Four electrons on a sphere around a monopole

Four electrons move on a continuous sphere of radius R = 1 bohr, pierced evenly by four flux quanta (all Landau levels, no Zeeman term). In units of R and ħ²/mR², and with kinetic momenta π, H = Σ½πᵢ² + ΣV over six pairs, with V = 1/r along the chord r. E is the lowest level with S = 1, L = 5.

Bounds are rounded outwards (lower ones down, upper ones up). Gaps come from the printed numbers.

Shells l = 2, 3, 4, 5, … have energies 1, 4, 8, 13, … This symmetry first occurs in the configuration (2)⁴, and has 1, 6, 14, 8, 11, 31, 12, … multiplets at kinetic energies 4, 7, 10, 11, 13, 14, 16, … So r ≤ 2 gives E ≥ 4 + 6 × 0.5 = 7.

In Legendre polynomials 1/r = ΣPₖ and r = 4/3 − (4/5)P₁ − (4/21)P₂ − (4/45)P₃ − (4/77)P₄ − … By exchange symmetry and angular momentum J, that state and the first of some other symmetries have these numbers of pairs.
pair | J | ⟨1/r⟩ = ⟨P₀⟩ + ⟨P₁⟩ + … | ⟨r⟩ | S = 1, L = 5 | S = 1, L = 4 | S = 0, L = 6 | S = 0, L = 3
(2)², antisymmetric | 1 | 1 − 5/9 + 1/7 + 0 − 1/189 = 110/189 | 520/297 | 3/5 | 11/10 | 0 | 3/2
(2)², antisymmetric | 3 | 1 + 0 − 8/49 − 5/196 − 1/1764 = 715/882 | 2210/1617 | 17/5 | 29/10 | 3 | 3/2
(2)², symmetric | 2 | 1 − 1/3 − 3/49 + 2/49 + 1/441 = 286/441 | 2600/1617 | 2/7 | 9/14 | 3/7 | 3/2
(2)², symmetric | 4 | 1 + 4/9 + 4/49 + 1/196 + 1/15876 ≈ 1.5312 | 0.96177 | 12/7 | 19/14 | 18/7 | 3/2
For S = 1, L = 5, first order is 4 + 1 × (0.3492 + 2.7562 + 0.1853 + 2.6249), so E ≤ 9.916. Bazley's V ≥ Π(ΠV⁻¹Π)⁻¹Π, with Π projecting on this configuration, puts 1/⟨r⟩ for ⟨1/r⟩, giving 4 + 1 × (0.3427 + 2.4877 + 0.1777 + 1.7824) ≈ 8.791, but the untouched levels start at 7, so only that much is proved.

Projecting V + c on all products under a kinetic cut leaves the others above cut − 6c. For example 1/(V + 2.5) ≈ 0.297 − 0.0594P₁ − 0.0398P₂ − 0.0288P₃ − … Against Rayleigh–Ritz there, relative to the Coulomb shift 5.50:
cut | multiplets | c | lower | upper | gap | time
10 | 7 | 0 | 9.060 | 9.631 | 10% | 20 ms
14 | 40 | 0.7 | 9.274 | 9.552 | 5.1% | 70 ms
17 | 83 | 1.2 | 9.332 | 9.524 | 3.5% | 0.14 s
20 | 175 | 1.7 | 9.365 | 9.510 | 2.6% | 0.36 s
25 | 354 | 2.5 | 9.388 | 9.502 | 2.1% | 1.2 s
At the last cut c = 0 would give 9.338. Altogether 9.388 ≤ E ≤ 9.502. In the trial state's main configurations, the projected (and trial) state has weight 0.931 (0.912) in (2)⁴, 0.060 (0.073) in (2)³(3), 0.006 (0.009) in (2)²(3)², 0.001 (0.003) in (2)²(3)(4) and 0.001 (0.001) in (2)³(4), and its pairs average P₁ ≈ −0.033 (−0.039), P₂ ≈ −0.075 (−0.079) and P₃ ≈ −0.016 (−0.019).

The same method encloses those other symmetries' lowest levels.
symmetry | first in | first order | lowest level | against E
S = 1, L = 4 | (2)⁴ | 4 + 1 × (0.6402 + 2.3509 + 0.4169 + 2.0781) ≈ 9.486 | [9.06, 9.18] | 0.208 to 0.442 below
S = 0, L = 6 | (2)⁴ | 4 + 1 × (2.4320 + 0.2779 + 3.9374) ≈ 10.647 | [9.87, 10.05] | 0.368 to 0.662 above
S = 0, L = 3 | (2)⁴ | 4 + 1 × (0.8730 + 1.2160 + 0.9728 + 2.2968) ≈ 9.359 | [8.93, 9.05] | 0.338 to 0.572 below